Four neutrons in the 0j15/2 shell with a schematic force: bounds on the lowest I = 14 level

Four neutrons occupy one j = 15/2 orbit, a finite basis of 16 states. In MeV,
H = −3 n₀ + 2 n₂ − 3 n₄ − n₆ − 3 n₁₀ + n₁₄,
where n_J counts the pairs of angular momentum J = 0, 2, …, 14. Bound E, the lowest of the five levels with total spin I = 14.

Bounds are rounded outwards (lower ones down, upper ones up). Gaps and percentages come from the printed numbers.

⟨H⟩ depends only on the mean n_J ≥ 0, so minimizing it under any conditions that every state obeys bounds E from below. There are 4·3/2 = 6 pairs, so E ≥ 6·(−3) = −18. Written as a sum over pairs, I² fixes X = 6 n₂ + 20 n₄ + 42 n₆ + 72 n₈ + 110 n₁₀ + 156 n₁₂ + 210 n₁₄ at I(I + 1) + 4·2·j(j + 1) = 210 + 510 = 720. These sum rules give −15.60, at n₁₀ = 27/5 and n₁₄ = 3/5.

The square of the rank-k multipole operator (k = 2, …, 15) can't be negative. Recoupled into pairs, it is G_k = 4 + 2 Σ R_k(J) n_J ≥ 0, with R_k(J) = −16{15/2 15/2 J; 15/2 15/2 k} (a 6j symbol). With v particles unpaired (the seniority), the quasi-spin Casimir gives n₀ = (4 − v)(14 − v)/32. The levels divide into 1 with v = 2 and 4 with v = 4, so n₀ ≤ 3/4.

Of these 15 inequalities the minimum violates one. Each step imposes the violated one that raises the bound most.
1. G₂ = 4 + (3570 n₀ + 3074 n₂ + 2010 n₄ + 602 n₆ − 798 n₈ − 1710 n₁₀ − 1526 n₁₂ + 490 n₁₄)/1785 is −1.01 there. Imposing G₂ ≥ 0 gives E ≥ −14.58, at n₀ = 18/77, n₁₀ = 54/11 and n₁₄ = 6/7.
Now all 15 hold. The linear program's multipliers give a certificate, in which no term after the first is negative in this sector. Using Σ n_J = 6,
H = −102/7 + (4479/875) n₂ + (12/35) n₄ + (318/125) n₆ + (3081/875) n₈ + (1429/875) n₁₂ + (51/50) G₂ + (24/875) (X − 720) ≥ −102/7.
Leaving out one group at a time, the linear program falls to −15.60 without the even-rank G_k, and can spare seniority or the odd-rank G_k.

Trial states in this sector bound E from above. The one of seniority 2, with n_J ≈ 0.75, 0.24, 0.20, 0.37, 0.66, 0.87, 1.04, 1.88, gives E ≤ −3.47. One of greatest G₂, with n_J ≈ 0.51, 0.04, 0.83, 0.52, 0.79, 0.29, 0.76, 2.26, gives E ≤ −3.07. The best I = 14 vector in 23 determinants (7 ms), with n_J ≈ 0.10, 0.10, 0.24, 0.64, 0.34, 2.64, 0.68, 1.27, gives E ≤ −8.10. The best vector's excess of 6.48 MeV over −14.58 comes from the certificate's terms (multiplier times value in the unrounded state), led by (51/50)·1.93 for G₂ (30%), (318/125)·0.637 for n₆ (25%), (3081/875)·0.340 for n₈ (18%), (1429/875)·0.683 for n₁₂ (17%) and (4479/875)·0.0953 for n₂ (8%).

For O of the form a†a†a† (T1) or a†a†a (T2), the three-body terms of O†O + OO† ≥ 0 cancel, which leaves 40 matrix conditions on the n_J, of size ≤ 8. Step 1 violates twelve, above all T2 at rank 19/2. That one implies −81 n₀ + 193 n₂ − 9 n₄ + 110 n₆ + 25 n₈ − 23 n₁₀ + 40 n₁₂ + 31 n₁₄ ≥ 0, where step 1 has −105, and this cut alone gives −12.67. With all 40, a minimum (uncertified) has n_J ≈ 0.21, 0.00, 0.12, 0.51, 0.00, 3.63, 0.46, 1.07.
conditions | E ≥ | gap | time
sum rules | −15.60 | 158% | <1 ms
linear program | −14.58 | 136% | 2 ms
+ T1 | −14.58 | 136% | 30 ms
+ T2 | −11.32 | 68% | 90 ms
Gaps to the upper bound are shares of the 4.75 MeV of binding below −3.35, the mean energy of all states. So −11.32 ≤ E ≤ −8.10 MeV, with the lower bound from the T2 row, whose own certificate isn't printed.

Nearby spins have these numbers of levels, two lower bounds and upper bound.
I | levels | linear program | + T1, T2 | E ≤
10 | 7 | −17.18 | −13.64 | −10.20
11 | 4 | −16.50 | −12.48 | −6.60
12 | 7 | −16.06 | −12.61 | −8.24
13 | 4 | −15.20 | −11.52 | −7.26
14 | 5 | −14.58 | −11.32 | −8.10
15 | 3 | −13.68 | −10.26 | −4.86
16 | 4 | −12.85 | −9.50 | −5.48
17 | 2 | −11.76 | −8.61 | −5.57
A further trial vector, of unrestricted spin, puts the ground state at or below −12.94. Run on all 23 possible spins, listed or not, the linear program leaves I ≤ 15 for it, the least bound among the rest being −12.85 at I = 16. Adding T1 and T2 leaves I ≤ 10, the least bound among the rest being −12.61 at I = 12.